Foreseeing from small pieces where a 2-RDM bound needs help: 6 electrons in 6 orbitals of the benzenium ion with its C6–H12 and C6–H13 bonds stretched to 1.45 Å

The benzenium ion (C₆H₇⁺, SMILES C1=C[CH+]C=CC1, with its heavy atoms numbered from the left), with its C6–H12 and C6–H13 bonds stretched from 1.10 to 1.45 Å. Bond lengths in Å: C3–C4 1.40; C4–C5 1.37. We keep 6 electrons in 6 localized RHF/6-31G orbitals, and freeze the other 36. Filled in the mean field: 1 = σ(C6–H12), 2 = σ(C6–H13), 3 = π(C3–C4–C5). Empty: 4 = σ*(C6–H12), 5 = σ*(C6–H13), 6 = π*(C4–C5).

H = Σ h_pq E_pq + ½ Σ (pq|rs)(E_pq E_rs − δ_qr E_ps), where E_pq = a_p†a_q + b_p†b_q, and a and b annihilate up and down electrons. Our bounds are for this finite model, defined by these rounded integrals, with h_pq = h_qp, (pq|rs) = (qp|rs) = (rs|pq) and all others zero. Repulsion integrals under 15 were replaced by their mean field. All energies are in millihartree.
h11 = −2400, h22 = −2400, h33 = −1818, h44 = −1888, h55 = −1888, h66 = −1652, h12 = −113, h13 = −31, h14 = −216, h15 = −51, h16 = −32, h23 = 31, h24 = −51, h25 = −216, h26 = 32, h34 = −29, h35 = 29, h36 = 125, h45 = 11
(11|11) = 541, (11|22) = 360, (11|33) = 202, (11|44) = 539, (11|55) = 356, (11|66) = 255, (22|22) = 541, (22|33) = 202, (22|44) = 356, (22|55) = 539, (22|66) = 255, (33|33) = 406, (33|44) = 193, (33|55) = 193, (33|66) = 401, (44|44) = 584, (44|55) = 355, (44|66) = 244, (55|55) = 584, (55|66) = 244, (66|66) = 485
(12|12) = 21, (14|14) = 153, (15|15) = 15, (16|16) = 15, (24|24) = 15, (25|25) = 153, (26|26) = 15, (36|36) = 104, (45|45) = 15
(11|12) = 27, (11|15) = 18, (11|16) = 48, (11|24) = 17, (11|25) = 87, (11|26) = −16, (11|34) = 15, (11|36) = −39, (11|46) = 16, (11|56) = −18, (22|12) = 27, (22|14) = 87, (22|15) = 17, (22|16) = 16, (22|24) = 18, (22|26) = −48, (22|35) = −15, (22|36) = −39, (22|46) = 18, (22|56) = −16, (33|14) = 29, (33|16) = −24, (33|25) = 29, (33|26) = 24, (33|36) = 30, (44|12) = 25, (44|14) = −27, (44|15) = 17, (44|16) = 50, (44|24) = 15, (44|25) = 91, (44|26) = −19, (44|34) = 17, (44|36) = −35, (44|56) = −20, (55|12) = 25, (55|14) = 91, (55|15) = 15, (55|16) = 19, (55|24) = 17, (55|25) = −27, (55|26) = −50, (55|35) = −17, (55|36) = −35, (55|46) = 20, (66|13) = 23, (66|14) = 43, (66|16) = −32, (66|23) = −23, (66|25) = 43, (66|26) = 32, (66|36) = −47
(12|15) = 16, (12|24) = 16, (12|45) = 15, (14|25) = 45, (14|46) = 26, (25|56) = −26

We want to raise a lower bound on the energy E of the lowest singlet. In a large molecule, trying every condition would be too slow. Can small pieces of it, as in the method of increments, tell us which to add? The variational 2-RDM (two-electron reduced density matrix) lower bound, or bootstrap, is a semidefinite program. Its unknowns are the one- and two-body moments (expectation values), and it minimizes ⟨H⟩ under conditions that the true state meets. The moments that it finds, the minimizer, need not be those of any state. They can be taken real, and averaged over spin rotations. We start with the sum rules ⟨N⟩ = 6, ⟨E_pq N⟩ = 6⟨E_pq⟩ and ⟨S²⟩ = 0, and with ⟨O†O⟩ ≥ 0 for every O that removes two electrons (the P condition), adds two (Q) or moves one (G). At each step we try several further conditions, and keep the cheapest that gains at least three quarters as much as the best.

For orbital 1, say, α1 = a1†a1, β1 = b1†b1, α1′ = 1 − α1, n1 = E11, m1 = 2 − n1, S1 is its spin, and z1 and d1 project on zero and double occupation. A configuration lists the number of electrons in each orbital. The upper bound comes from a trial state, here the lowest singlet eigenvector, at −8797.865. Its main configurations, with their weights rounded down, are 222000 93.5%, 022200 1.9%, 202020 1.9%, 220002 1.8%, 112110 0.27%, 221001 0.10%. Numbers are computed in floating point unless they are called proved. Proved bounds are rounded outwards. Unproved energies and gains can be off by 1 in their last digit, as we round them so that they add up. Working uses the printed numbers, an expectation value given without working uses the unrounded moments, and a 0 may be a small number rounded.

We group each empty orbital with the filled one with which it has the largest exchange integral (pq|pq), which gives {1,4}, {2,5} and {3,6}. A piece is a few of these groups, with the other orbitals frozen at their mean-field occupations. P, Q and G are exact for two electrons or two holes, so the error starts with pairs of groups. We compare them with the lowest singlet of each such piece that has two to four empty orbitals.
piece | filled orbitals | largest integral that excites both | gap
{1,2,4,5} | σ(C6–H12) and σ(C6–H13) | (14|25) = 45 | 1.301
{1,3,4,6} | σ(C6–H12) and π(C3–C4–C5) | none | 0.229
{2,3,5,6} | σ(C6–H13) and π(C3–C4–C5) | none | 0.229
If these errors simply added, the whole bound's would be 1.759.

Step 1. P, Q and G give −8800.452, which leaves a gap of 2.587. We show a few of the moments, rounded, in units of 10⁻⁴. We mostly pick ones that differ a lot from the trial state's, or that a test below depends on.
moment | meaning | trial state | minimizer
z2 | σ(C6–H13) empty | 205 | 225
m1m2 | holes in σ(C6–H12) times holes in σ(C6–H13) | 52 | 131
m1n6 | holes in σ(C6–H12) times electrons in π*(C4–C5) | 23 | 208
m2n6 | holes in σ(C6–H13) times electrons in π*(C4–C5) | 23 | 208
E21² | a pair from σ(C6–H12) to σ(C6–H13) | 46 | 143
E41² | a pair from σ(C6–H12) to σ*(C6–H12) | −2813 | −2881
E51E42 | electrons from σ(C6–H12) to σ*(C6–H13) and from σ(C6–H13) to σ*(C6–H12) | 327 | 167
Against the trial state, the minimizer changes the terms of H that move no electrons by +5.65. Among the others, it saves most on moving two electrons from σ(C6–H12) and σ(C6–H13) to σ*(C6–H12) and σ*(C6–H13) (−1.06), then a pair from σ(C6–H12) to σ*(C6–H12) (−1.04), then a pair from σ(C6–H13) to σ*(C6–H13) (−1.04).
With K = n4 + n5 + n6 electrons excited, ⟨K(K − 1)⟩/⟨K⟩ would be 1 for double excitations alone. It is 1.08 in the trial state and 1.67 in the minimizer, whose excitations come in larger bunches.

To find the numbered tests, we scan thousands of simple inequalities at the minimizer, and pick a few that it breaks, favouring short ones with a large estimated gain.

Erdahl's T2 condition is ⟨O†O + OO†⟩ ≥ 0 for any sum O of products of a creator followed by two annihilators. The three-body terms cancel.
(1) This tests the amplitude for moving two electrons from σ(C6–H13) and σ*(C6–H12) to σ(C6–H12) and σ*(C6–H13) with the T2 operators u = E12a5, v = E45a5 and w = E21a5, writing (u,v) for ⟨u†v + vu†⟩.
(u,u) = ⟨m2 − ½ m1m2 + ½ m1n5 − ½ m2n5 − 2 S1·S2⟩ = 481 − ½(131) + ½(131) − ½(915) − 2(−2) = 27.5
(v,v) = ⟨½ n4 + d5 − ½ n4n5⟩ = ½(479) + 221 − ½(131) = 395
(w,w) = ⟨m1 − ½ m1m2 − ½ m1n5 + ½ m2n5 − 2 S1·S2⟩ = 481 − ½(131) − ½(131) + ½(915) − 2(−2) = 811.5
(u,v) = ⟨½ E12E54⟩ = ½(−293) = −146.5
(u,w) = ⟨E21²⟩ = 143
(v,w) = ⟨½ E21E54⟩ = ½(−25) = −12.5
For O = 5u + 2v − w, (O,O) = 25(27.5) + 4(395) + 811.5 + 20(−146.5) − 10(143) − 4(−12.5) = −1231, which is impossible. The trial state gives 823.

(2) This tests the amplitude for moving two electrons from σ(C6–H13) and σ*(C6–H12) to σ(C6–H12) and σ*(C6–H13) with the T2 operators u = b2†a2a4, v = b1†a2a5 and w = b2†a1a5.
(u,u) = ⟨α2β2′α4 + α2′β2α4′⟩ = ⟨½ m2 − z2 + ⅔ S2·S4⟩ = ½(481) − 225 + ⅔(−2) ≈ 14.2
(v,v) = ⟨β1′α2α5 + β1α2′α5′⟩ = ⟨½ m2 − ¼ m1m2 + ¼ m1n5 − ¼ m2n5 + ⅓ S1·S2 + ⅓ S1·S5 + ⅓ S2·S5⟩ = ½(481) − ¼(131) + ¼(131) − ¼(915) + ⅓(−2) + ⅓(−2) + ⅓(−20) = 3.75
(w,w) = ⟨α1β2′α5 + α1′β2α5′⟩ = ⟨½ m1 − ¼ m1m2 − ¼ m1n5 + ¼ m2n5 + ⅓ S1·S2 + ⅓ S1·S5 + ⅓ S2·S5⟩ = ½(481) − ¼(131) − ¼(131) + ¼(915) + ⅓(−2) + ⅓(−2) + ⅓(−20) ≈ 396
(u,v) = ⟨−a5†b2†b1a4⟩ = ⟨−⅓ E21E54 − ⅙ E51E24⟩ = −⅓(−25) − ⅙(−15) ≈ 10.8
(u,w) = ⟨a1†a5†a4a2⟩ = ⟨⅙ E12E54 − ⅙ E52E14⟩ = ⅙(−293) − ⅙(334) = −104.5
(v,w) = ⟨−a2†b2†b1a1⟩ = ⟨−½ E21²⟩ = −½(143) = −71.5
For O = 5u + 3v + 2w, (O,O) = 25(14.2) + 9(3.75) + 4(396) + 30(10.8) + 20(−104.5) + 12(−71.5) ≈ −651, which is impossible. The trial state gives 309.

T1 is like T2, but for products of three annihilators. Braces limit O to some orbitals. Doublet or quartet limits O to that spin. We can ask that a few orbitals have a positive reduced density matrix, with only the electron numbers and spins that the other orbitals can complete. Its higher moments are new unknowns, shared with any other condition on those orbitals.
A condition's cost is its number of Lagrange multipliers: one for an equation or inequality, and r(r + 1)/2 for each spin block with r rows, which makes 2034 for P, Q and G. Its gain is the rise in the bound when we add it and solve again. Its gain in its piece is defined in the same way, for the piece made of its own orbitals, with the conditions kept so far that lie there.
condition | cost | gain in its piece | gain
T1 on {2,3,5,6} | 220 | 0.211 | 0.324
quartet T2 on {1,2,4,5} | 300 | 1.094 | 0.864
quartet T2 on {1,3,4,6} | 300 | 0.211 | 0.333
quartet T2 on {2,3,5,6} | 300 | 0.211 | 0.333
density matrix of {1,2,4,5} | 860 | 1.301 | 1.320
density matrix of {1,3,4,6} | 860 | 0.229 | 0.507
We keep the density matrix of {1,2,4,5}, and the gap falls to 1.267.

Step 2.
moment | meaning | trial state | minimizer
m1n6 | holes in σ(C6–H12) times electrons in π*(C4–C5) | 23 | 169
m2n6 | holes in σ(C6–H13) times electrons in π*(C4–C5) | 23 | 169
n5n6 | electrons in σ*(C6–H13) times electrons in π*(C4–C5) | 21 | 162
E63² | a pair from π(C3–C4–C5) to π*(C4–C5) | −2760 | −2815
E62n5 | an electron from σ(C6–H13) to π*(C4–C5), times electrons in σ*(C6–H13) | 5 | 37
⟨K(K − 1)⟩/⟨K⟩ is 1.49, against 1.08 in the trial state.

The negative eigenvalues of the whole T1 matrix, over spin orbitals, add up to −777 in those units, with most weight on products of the orbitals 146 (9%), 256 (9%), 134 (8%) and 235 (8%). Those of T2 add up to −3015, led by 3†14 (4%), 3†25 (4%), 6†36 (3%) and 1†36 (3%).

(3) This tests the amplitude for moving an electron from σ(C6–H13) to π*(C4–C5) with the T2 operators u = b2†a2a5, v = b6†a2a5 and w = b5†a2a6.
(u,u) = ⟨α2β2′α5 + α2′β2α5′⟩ = ⟨½ m2 − z2 + ⅔ S2·S5⟩ = ½(464) − 213 + ⅔(−22) ≈ 4.3
(v,v) = ⟨α2α5β6′ + α2′α5′β6⟩ = ⟨½ n5 − ¼ m2n5 + ¼ m2n6 − ¼ n5n6 + ⅓ S2·S5 + ⅓ S2·S6 + ⅓ S5·S6⟩ = ½(464) − ¼(876) + ¼(169) − ¼(162) + ⅓(−22) + ⅓(2) + ⅓(−5) ≈ 6.4
(w,w) = ⟨α2β5′α6 + α2′β5α6′⟩ = ⟨½ n6 + ¼ m2n5 − ¼ m2n6 − ¼ n5n6 + ⅓ S2·S5 + ⅓ S2·S6 + ⅓ S5·S6⟩ = ½(439) + ¼(876) − ¼(169) − ¼(162) + ⅓(−22) + ⅓(2) + ⅓(−5) ≈ 347
(u,v) = ⟨b6†b2α2′ − b6†b2α5⟩ = ⟨½ E62m2 − ⅓ E62n5 − ⅙ E52E65⟩ = ½(14) − ⅓(37) − ⅙(24) ≈ −9.3
(u,w) = ⟨−a5†b5†b2a6⟩ = ⟨−½ E52E56⟩ = −½(40) = −20
(v,w) = ⟨−a6†b6†b5a5⟩ = ⟨−½ E65²⟩ = −½(58) = −29
For O = 8u + 7v + w, (O,O) = 64(4.3) + 49(6.4) + 347 + 112(−9.3) + 16(−20) + 14(−29) ≈ −832, which is impossible. The trial state gives 311.

T2′ extends T2 by letting each of its two squares add its own single annihilators, on any of the same orbitals, to O.
condition | cost | gain in its piece | gain
T1 on {1,3,4,6} | 220 | 0.211 | 0.234
T1 on {2,3,5,6} | 220 | 0.211 | 0.234
quartet T2 on {1,2,4,5} | 300 | 0.000 | 0.000
quartet T2 on {1,3,4,6} | 300 | 0.211 | 0.270
T2′ on {1,2,4,5} | 2928 | 0.000 | 0.000
T2′ on {2,3,5,6} | 2928 | 0.229 | 0.313
The last addition has cut the gain of quartet T2 on {1,2,4,5} from 0.864 to 0.000. We keep quartet T2 on {1,3,4,6}, and the gap falls to 0.997.

Step 3.
moment | meaning | trial state | minimizer
d5 | σ*(C6–H13) doubly occupied | 205 | 211
m2m3 | holes in σ(C6–H13) times holes in π(C3–C4–C5) | 19 | 170
m2n6 | holes in σ(C6–H13) times electrons in π*(C4–C5) | 23 | 178
E52² | a pair from σ(C6–H13) to σ*(C6–H13) | −2813 | −2848
E52E65 | electrons from σ(C6–H13) to σ*(C6–H13) and from σ*(C6–H13) to π*(C4–C5) | −2 | 28
⟨K(K − 1)⟩/⟨K⟩ is 1.35, against 1.08 in the trial state.

(4) This tests the amplitude for moving an electron from σ(C6–H13) to π*(C4–C5) with the T2 operators u = b5†a2a5, v = b5†a5a6 and w = b6†a5a6.
(u,u) = ⟨α2α5β5′ + α2′α5′β5⟩ = ⟨½ n5 − d5 + ⅔ S2·S5⟩ = ½(463) − 211 + ⅔(−22) ≈ 5.8
(v,v) = ⟨α5β5′α6 + α5′β5α6′⟩ = ⟨½ n5 − d5 + ⅔ S5·S6⟩ = ½(463) − 211 + ⅔(−5) ≈ 17.2
(w,w) = ⟨α5α6β6′ + α5′α6′β6⟩ = ⟨½ n6 − d6 + ⅔ S5·S6⟩ = ½(434) − 206 + ⅔(−5) ≈ 7.7
(u,v) = ⟨−a6†a2α5 + a6†a2β5⟩ = ⟨⅙ E62n5 + ⅓ E52E65⟩ = ⅙(32) + ⅓(28) ≈ 14.7
(u,w) = ⟨a6†b5†b6a2⟩ = ⟨⅙ E52n6 + ⅓ E62E56⟩ = ⅙(−34) + ⅓(22) ≈ 1.7
(v,w) = ⟨b6†b5 − b6†b5α5 − b6†b5α6⟩ = ⟨½ E65 − ½ E65n6 − ½ n5E65⟩ = ½(62) − ½(26) − ½(8) = 14
For O = u − v + w, (O,O) = 5.8 + 17.2 + 7.7 − 2(14.7) + 2(1.7) − 2(14) = −23.3, which is impossible. The trial state gives 21.1.

condition | cost | gain in its piece | gain
T1 on {1,2,4,5} | 220 | 0.000 | 0.000
T1 on {1,3,4,6} | 220 | 0.000 | 0.005
T1 on {2,3,5,6} | 220 | 0.211 | 0.293
quartet T2 on {1,2,4,5} | 300 | 0.000 | 0.000
density matrix of {2,3,5,6} | 860 | 0.229 | 0.461
T2′ on {1,3,4,6} | 2928 | 0.018 | 0.043
T2′ on {2,3,5,6} | 2928 | 0.229 | 0.367
The last addition has raised the gain of T1 on {2,3,5,6} from 0.234 to 0.293. We keep the density matrix of {2,3,5,6}, and the gap falls to 0.536.

In one more step we solve with 3 conditions, but the one that we would keep narrows the gap by only 1%. We stop without it.

At three of the three steps, a condition with the largest gain in its piece also gained most in the whole. But at one of those steps it shared that largest gain with one that did worse in the whole. These three additions cost 2020. Leaving out each addition in turn would lose 1.213, 0.323 and 0.461. For comparison, P, Q and G would leave 0.479 with all of T1 at a cost of 2695, or 0.073 with all of T2′ at a cost of 30201.

For the conditions that we kept, the Lagrange multipliers write H as a constant plus terms with nonnegative expectation values (a sum-of-squares certificate, too long to print). Rounding them and the trial state, checking in exact arithmetic and rounding the result outwards proves −8798.402 ≤ E ≤ −8797.864.
Evaluating the certificate in the trial state shows where the remaining gap is, rounded so as to add up: 0.046 in P, 0.038 in Q, 0.246 in G, 0.050 in the density matrix of {1,2,4,5}, 0.108 in quartet T2 on {1,3,4,6} and 0.048 in the density matrix of {2,3,5,6}.